The vertical singlet–triplet gap of furfural, by partitioning

Furfural, C₅H₄O₂, has the SMILES O=Cc1ccco1, whose order numbers its heavy atoms. It is held planar, with these (y, z) in Å: O1 (0.30, 2.90), C2 (−0.52, 2.00), C3 (−0.17, 0.59), C4 (1.03, −0.08), C5 (0.72, −1.47), C6 (−0.64, −1.55), O7 (−1.20, −0.32). Hydrogens lie on the outer bisectors, with C–H = 1.09 Å. Ĥ is the Coulomb Hamiltonian of 8 π electrons (42 more are frozen) in 7 orbitals: π₁² π₂² π₃² π₄² of Hartree–Fock (RHF) in cc-pVDZ, and the 3 virtual π combinations closest to the STO-3G space. Its rounded integrals define a finite-basis problem, not the continuum one. Energies are in mEh, with totals counted from E(RHF) = −341.377 Eh. The Fock levels are π₁ −659 (58% on O7), π₂ −530 (55% on O1), π₃ −415 (36% on C5), π₄ −335 (35% on C3), π₅ 156 (25% on C2), π₆ 291 (33% on C5) and π₇ 376 (28% each on C3 and C4). Percentages are uncertified weights of orbitals on atoms and, below, of vectors in excitations i → a of the RHF determinant (only the largest are listed). The active orbitals are then relaxed to minimize the mean energy of the two states below (CASSCF), and keep their names.

Bound G = E(triplet) − E(singlet) between the lowest states of each spin in these orbitals (labels in Cs), from growing sets of perturbatively selected configurations. Bounds are rounded outwards. Widths are taken from the printed bounds; other table entries, intermediate steps and diagnostics use unrounded values.

As an exception, the bounds on G come from the printed bounds on the two energies. The Ritz bound U is rounded up.

Each set starts from the heaviest configuration in its spin's lowest state, as found by an untimed diagonalization. The kept configurations give a Ritz bound U, with residual r. Replacing Ĥ's block among the others by anything smaller gives a lower bound, as a small Schur complement. Two choices are a flat floor q, and a scaled diagonal U + κ(D − U), with D each configuration's mean energy. The best q and κ are found from that whole block, and proved by Cholesky factorizations. For small r, the scaled bound is usually about U − e₂/κ, where e₂ = Σr²/(D − U) is the second-order correction.

The singlet (490 ¹A′ states) starts from RHF's occupations. Its largest second-order terms are 6.79 (π₂² → π₅²), 6.75 (π₄² → π₅²) and 4.17 (π₄² → π₆²). With a residual norm of 256.59 and q = 150, the flat bound is 76.53 − √(73.47² + 256.59²) ≈ −190.4.
kept | ms | U | ‖r‖ | q | flat bound | e₂ | κ | scaled bound | state that limits κ
1 | 37 | 3.1 | 257 | 150 | −190.4 | 68.8 | 0.24 | −161.0 | 19% π₃ → π₅
6 | 35 | −16.4 | 239 | 173 | −186.7 | 54.4 | 0.30 | −150.7 | 20% π₃ → π₅
15 | 37 | −39.8 | 199 | 193 | −162.1 | 35.0 | 0.38 | −120.5 | 25% π₃ → π₅
45 | 37 | −70.5 | 123 | 253 | −123.0 | 10.2 | 0.51 | −92.6 | 32% π₃ → π₅
106 | 55 | −80.3 | 63.4 | 279 | −94.3 | 2.25 | 0.57 | −84.7 | 7.3% π₂ π₃ π₄ → π₅ π₆ π₇
221 | 89 | −82.35 | 32.6 | 477 | −84.62 | 0.532 | 0.63 | −83.27 | 9.4% π₁ π₃² → π₅² π₆
With 106 kept, the scaled bound is 1.7 under the uncertified −82.960, and the flat one 11. Plain U − e₂ is no bound: with 1 kept it gives −65.7, above that −82.960.

The triplet (588 ³A′ states) starts from π₄ → π₅. Left outside is a state that is 42% π₃ → π₅, too low for a useful κ. With a residual norm of 235.45 and q = 114, the flat bound is 135.48 − √(21.48² + 235.45²) ≈ −101.0.
kept | ms | U | ‖r‖ | q | flat bound | e₂ | κ | scaled bound | state that limits κ
1 | 31 | 157.0 | 235 | 114 | −101.0 | – | – | – | 42% π₃ → π₅
5 | 74 | 128.2 | 231 | 179 | −84.9 | 68.6 | 0.16 | −50.3 | 66% π₂ → π₅
16 | 65 | 106.8 | 220 | 228 | −70.9 | 51.2 | 0.35 | −8.9 | 52% π₂ → π₅
50 | 63 | 65.1 | 142 | 407 | 3.2 | 17.5 | 0.47 | 25.5 | 17% π₂ π₃ π₄ → π₅² π₆
123 | 64 | 52.0 | 101 | 500 | 25.8 | 7.27 | 0.58 | 38.2 | 4.4% π₁ π₃ → π₅ π₇
265 | 110 | 44.5 | 44.2 | 779 | 41.4 | 1.11 | 0.65 | 42.5 | 11% π₁ π₃² → π₅² π₆
With 123 kept, the scaled bound is 5.0 under the uncertified 43.157, and the flat one 17. Plain U − e₂ is no bound: with 5 kept it gives 59.6, above that 43.157. Ignoring the signs outside the kept 123, as Gershgorin's discs do, would cut κ from 0.58 to −0.70.

Row by row, with the better lower bound, G lies in [−104.1, 318.0], [−33.9, 278.9], [30.9, 227.3], [96.0, 157.7], [118.5, 136.7] and [124.85, 127.77]. The last is [3.397, 3.477] eV, with a width of 2.3% of the uncertified |G| = 126.1 mEh. In this space the singlet is lower, as row 3 is the first to show.

Varying C2–C3 (moving its two sides rigidly), with new orbitals and about 45% kept:
C2–C3 | singlet | energy | triplet | energy | G
1.30 Å | ¹A′, 87% RHF's occupations | [−60.08, −59.18] | ³A′, 78% π₄ → π₅ | [51.4, 53.3] | [110.58, 113.38]
1.45 Å | ¹A′, 88% RHF's occupations | [−83.27, −82.35] | ³A′, 73% π₄ → π₅ | [42.5, 44.5] | [124.85, 127.77]
1.60 Å | ¹A′, 88% RHF's occupations | [−72.84, −72.21] | ³A′, 66% π₄ → π₅ | [61.6, 63.3] | [133.81, 136.14]
1.70 Å | ¹A′, 88% RHF's occupations | [−57.17, −56.66] | ³A′, 59% π₄ → π₅ | [81.1, 82.3] | [137.76, 139.47]

So G rises at each step from 1.30 Å to 1.70 Å.